Proving Temple's hypothesis for ¹A₁, ³B₂ and ¹B₂ in Li₂⁴⁺ beside two charges −1/2 (centred triangle, R = 0.8 bohr)

Two electrons move in the continuum around fixed point charges: Li(1), Li(2) and X(2) form an equilateral triangle, at a distance R from X(1) at its centre, where R = 0.8. In atomic units Ĥ = h₁ + h₂ + 1/r₁₂, with h = −∇²/2 + (1/2)/r_X(1) − 3/r_Li(1) − 3/r_Li(2) + (1/2)/r_X(2). Energies omit the Coulomb energy among the centres, −2·(3/2)/0.8 + (1/4)/0.8 − 2·(3/2)/1.3856 + 9/1.3856 ≈ 0.893. The point group is C2v, with X(1) at (0, 0, 0.29), Li(1) at (0, 0.69, −0.11), Li(2) at (0, −0.69, −0.11) and X(2) at (0, 0, 1.09). In each of the sectors ¹A₁ (totally symmetric), ³B₂ (transforming like y) and ¹B₂, the levels are E₀ ≤ E₁ ≤ …, with each multiplet counted once. How much repulsion must a bound on E₁ keep for Temple's inequality to bound E₀?

Bounds are rounded outwards (lower ones and ρ down, upper ones up). Gaps and widths come from the printed numbers, and the gaps are rounded up.

For a normalized ψ of K symmetrized correlated Gaussians, λ = ⟨Ĥ⟩ is an upper bound and r = (Ĥ − λ)ψ is the residual. If λ < ρ ≤ E₁, then (Ĥ − E₀)(Ĥ − ρ) ≥ 0, which gives Temple's E₀ ≥ λ − ‖r‖²/(ρ − λ). Even with half its kinetic energy, h is certified to stay above −11.4. So with T the electrons' kinetic energy and any s > 0, Ĥ + c ≥ (T + s)/2 for c = 22.8 + s/2. Dividing the product by Ĥ + c discounts the residual's short wavelengths, and gives the weighted bound E₀ ≥ λ − μ(ρ + c)/(ρ − λ) for a certified μ ≥ 2⟨r|(T + s)⁻¹|r⟩. Both norms are rounded up far enough to cover the rounding of λ.

The states of h below −1.09 are counted by the eigenvalues above 1 of its Birman–Schwinger kernel. Expanding that in 1540 Sturmians, with a bound on the rest, shows that eigenvalue number 14 is at most 0.959, so there are only 13: 6×a₁ + 3×b₂ + 3×b₁ + a₂. Gaussian orbitals |i⟩ approximate those, and 3×a₁ + 2×b₂ + a₂ + b₁ more, marked °, allow for correlation. Bounds on their residuals prove h ≥ Σ eᵢ|i⟩⟨i| − 1.09(1 − P), where P projects on all 20. These are the main ones used below, with their radius about the centre of |charge|, their mean inverse distance from each kind of centre (which shows where they sit) and their e:

orbital | √⟨r²⟩ | ⟨1/r_X(1)⟩ | ⟨1/r_Li(1)⟩ | ⟨1/r_X(2)⟩ | e
1a₁ | 0.850 | 1.29 | 1.82 | 0.73 | −6.010
1b₂ | 0.933 | 1.14 | 1.95 | 0.70 | −5.313
2a₁ | 1.57 | 0.76 | 0.80 | 0.57 | −2.330
3a₁ | 2.1 | 0.63 | 0.66 | 0.54 | −1.958
4a₁ | 1.7 | 0.86 | 0.82 | 0.70 | −1.766
2b₂ | 2.3 | 0.51 | 0.63 | 0.41 | −1.709
3b₂ | 2.1 | 0.58 | 0.60 | 0.55 | −1.474
8a₁° | 1.6 | 1.16 | 1.56 | 0.70 | −0.677
4b₂° | 1.8 | 0.84 | 1.44 | 0.54 | −0.501

Without repulsion a configuration has its bare energy, the sum of its e. A state with an electron outside P is only known to lie above −6.010 − 1.09 = −7.100, a ceiling on every bound from these orbitals. Bazley's projection restores part of the repulsion: by Cauchy–Schwarz, 1/r₁₂ is at least the operator that is (Q r₁₂ Q)⁻¹ on a set Q of configurations and 0 elsewhere, so that replacement lowers every level. A bound is set either by an eigenvalue of the matrix inside Q or by something left outside. Q starts from the lowest two configurations. Each later step adds the lowest one outside if that holds the bound down, and otherwise the one that gains most at that step. The first few give a certificate: with their bare energies D on a diagonal and a rounded matrix M ≥ Q r₁₂ Q, completing squares in D + M⁻¹ − x leaves as many negative ones as there are eigenvalues below x. That is done with the exact M⁻¹ and shown rounded, without terms under 0.0005, and rounding M and x can leave it a little below the table's row for the same configurations. The conclusions use each table's last row, and not these short certificates. Each table also shows how far below λ the two bounds on E₀ fall with that ρ, rounded up.

¹A₁ has 9·10/2 (a₁⊗a₁) + 5·6/2 (b₂⊗b₂) + 4·5/2 (b₁⊗b₁) + 2·3/2 (a₂⊗a₂) = 73 configurations. With K = 256 (48 s), λ = −10.9349089, ‖r‖² = 0.349, s = 5, c = 25.3 and μ = 3.53×10⁻⁶.

added to Q | its bare energy | ρ set by | ρ | ρ − λ | Temple gap | weighted gap
nothing |  | (1b₂)² | −10.626 | 0.3089089 | 1.13 | 0.0001677
(1a₁)² | −6.010 − 6.010 = −12.020 | (1b₂)² | −10.626 | 0.3089089 | 1.13 | 0.0001677
(1b₂)² | −5.313 − 5.313 = −10.626 | Q's matrix | −9.538 | 1.3969089 | 0.250 | 0.0000399
1b₂ 2b₂ | −5.313 − 1.709 = −7.022 | Q's matrix | −9.519 | 1.4159089 | 0.247 | 0.0000394
1b₂ 4b₂° | −5.313 − 0.501 = −5.814 | Q's matrix | −9.494 | 1.4409089 | 0.243 | 0.0000388
1a₁ 8a₁° | −6.010 − 0.677 = −6.687 | Q's matrix | −9.474 | 1.4609089 | 0.239 | 0.0000383
1a₁ 4a₁ | −6.010 − 1.766 = −7.776 | Q's matrix | −9.448 | 1.4869089 | 0.235 | 0.0000377
all 73 |  | Q's matrix | −9.361 | 1.5739089 | 0.222 | 0.0000358

Dropping the repulsion already gives ρ > λ. For the first three, with x = −9.521:

rows of M | rows of M⁻¹, to four decimals | diagonal of D + M⁻¹ − x
1.067  −0.395  −0.002 | 1.0759  0.3744  0.0354 | −1.4231
−0.395  1.155  −0.210 | 0.3744  1.0108  0.0935 | −0.0942
−0.002  −0.210  2.279 | 0.0354  0.0935  0.4474 | 2.9464

The quadratic form is about 2.946(v₃ + 0.012v₁ + 0.032v₂)² − 1.424(v₁ − 0.262v₂)² + 0.0007v₂². Outside Q nothing is below 1a₁ 2a₁ at −8.340, so E₁ ≥ −9.521, against the table's −9.519.

³B₂ has 9·5 (a₁⊗b₂) + 4·2 (b₁⊗a₂) = 53 configurations. With K = 256 (48 s), λ = −10.60472738, ‖r‖² = 0.320, s = 5, c = 25.3 and μ = 1.48×10⁻⁶.

added to Q | its bare energy | ρ set by | ρ | ρ − λ | Temple gap | weighted gap
nothing |  | 1a₁ 2b₂ | −7.719 | 2.88572738 | 0.111 | 0.00000902
1a₁ 1b₂ | −6.010 − 5.313 = −11.323 | 1a₁ 2b₂ | −7.719 | 2.88572738 | 0.111 | 0.00000902
1a₁ 2b₂ | −6.010 − 1.709 = −7.719 | 1b₂ 2a₁ | −7.643 | 2.96172738 | 0.109 | 0.00000883
1b₂ 2a₁ | −5.313 − 2.330 = −7.643 | 1a₁ 3b₂ | −7.484 | 3.12072738 | 0.103 | 0.00000845
1a₁ 3b₂ | −6.010 − 1.474 = −7.484 | Q's matrix | −7.280 | 3.32472738 | 0.0963 | 0.00000803
1a₁ 4b₂° | −6.010 − 0.501 = −6.511 | 1b₂ 3a₁ | −7.271 | 3.33372738 | 0.0960 | 0.00000801
1b₂ 3a₁ | −5.313 − 1.958 = −7.271 | Q's matrix | −7.262 | 3.34272738 | 0.0958 | 0.00000799
all 53 |  | Q's matrix | −7.250 | 3.35472738 | 0.0954 | 0.00000797

Dropping the repulsion already gives ρ > λ. For the first three, with x = −7.281:

rows of M | rows of M⁻¹, to four decimals | diagonal of D + M⁻¹ − x
1.511  −0.152  −0.024 | 0.6665  0.0448  0.0121 | −3.3755
−0.152  2.286  −0.091 | 0.0448  0.4414  0.0248 | 0.0034
−0.024  −0.091  1.660 | 0.0121  0.0248  0.6039 | 0.2419

The quadratic form is about −3.375(v₁ − 0.013v₂ − 0.004v₃)² + 0.242(v₃ + 0.103v₂)² + 0.0014v₂². Outside Q nothing is below 1a₁ 3b₂ at −7.484, so E₁ ≥ −7.484.

¹B₂ has 9·5 (a₁⊗b₂) + 4·2 (b₁⊗a₂) = 53 configurations. With K = 256 (46 s), λ = −9.5729417, ‖r‖² = 0.310, s = 5, c = 25.3 and μ = 3.53×10⁻⁶.

added to Q | its bare energy | ρ set by | ρ | ρ − λ | Temple gap | weighted gap
nothing |  | 1a₁ 2b₂ | −7.719 | 1.8539417 | 0.168 | 0.0000335
1a₁ 1b₂ | −6.010 − 5.313 = −11.323 | 1a₁ 2b₂ | −7.719 | 1.8539417 | 0.168 | 0.0000335
1a₁ 2b₂ | −6.010 − 1.709 = −7.719 | 1b₂ 2a₁ | −7.643 | 1.9299417 | 0.161 | 0.0000323
1b₂ 2a₁ | −5.313 − 2.330 = −7.643 | 1a₁ 3b₂ | −7.484 | 2.0889417 | 0.149 | 0.0000302
1a₁ 3b₂ | −6.010 − 1.474 = −7.484 | Q's matrix | −7.273 | 2.2999417 | 0.135 | 0.0000277
1a₁ 4b₂° | −6.010 − 0.501 = −6.511 | 1b₂ 3a₁ | −7.271 | 2.3019417 | 0.135 | 0.0000277
1b₂ 3a₁ | −5.313 − 1.958 = −7.271 | Q's matrix | −7.253 | 2.3199417 | 0.134 | 0.0000275
all 53 |  | Q's matrix | −7.240 | 2.3329417 | 0.133 | 0.0000274

Dropping the repulsion already gives ρ > λ. For the first three, with x = −7.274:

rows of M | rows of M⁻¹, to four decimals | diagonal of D + M⁻¹ − x
0.721  −0.155  −0.082 | 1.4175  0.1007  0.0785 | −2.6315
−0.155  2.272  −0.115 | 0.1007  0.4489  0.0368 | 0.0039
−0.082  −0.115  1.629 | 0.0785  0.0368  0.6204 | 0.2514

The quadratic form is about −2.631(v₁ − 0.038v₂ − 0.030v₃)² + 0.254(v₃ + 0.157v₂)² + 0.0015v₂². Outside Q nothing is below 1a₁ 3b₂ at −7.484, so E₁ ≥ −7.484.

Below, E₀ is enclosed by λ and the smallest gap. Separate Ritz calculations bound E₁ from above. The width of E₀'s enclosure is given relative to the ionization energy (the ion's ground energy, from a separate trial function, less this level's upper bound: −6.009 + 10.934 = 4.925 for ¹A₁, −6.009 + 10.604 = 4.595 for ³B₂, −6.009 + 9.572 = 3.563 for ¹B₂).

sector | leading configurations of E₀ → E₁ (uncertified) | E₀ | width | E₁ | E₁ − E₀
¹A₁ | (1a₁)² (89%) → (1b₂)² (86%) | [−10.9349447, −10.9349089] | 0.00073% | [−9.361, −9.202] | [1.573, 1.733]
³B₂ | 1a₁ 1b₂ (over 99%) → 1a₁ 2b₂ (94%) | [−10.60473535, −10.60472738] | 0.00017% | [−7.25, −7.225] | [3.354, 3.380]
¹B₂ | 1a₁ 1b₂ (97%) → 1a₁ 2b₂ (84%) | [−9.5729691, −9.5729417] | 0.00077% | [−7.24, −7.207] | [2.332, 2.366]

The second Ritz value of ψ's Gaussians, −7.177 in ³B₂ and −7.165 in ¹B₂, is above E₁ and would be a false ρ. The lowest triplet is ³B₂, as the same methods give ³B₁ ≥ −7.728, ³A₁ ≥ −7.687 and at least −7.100 in every other sector.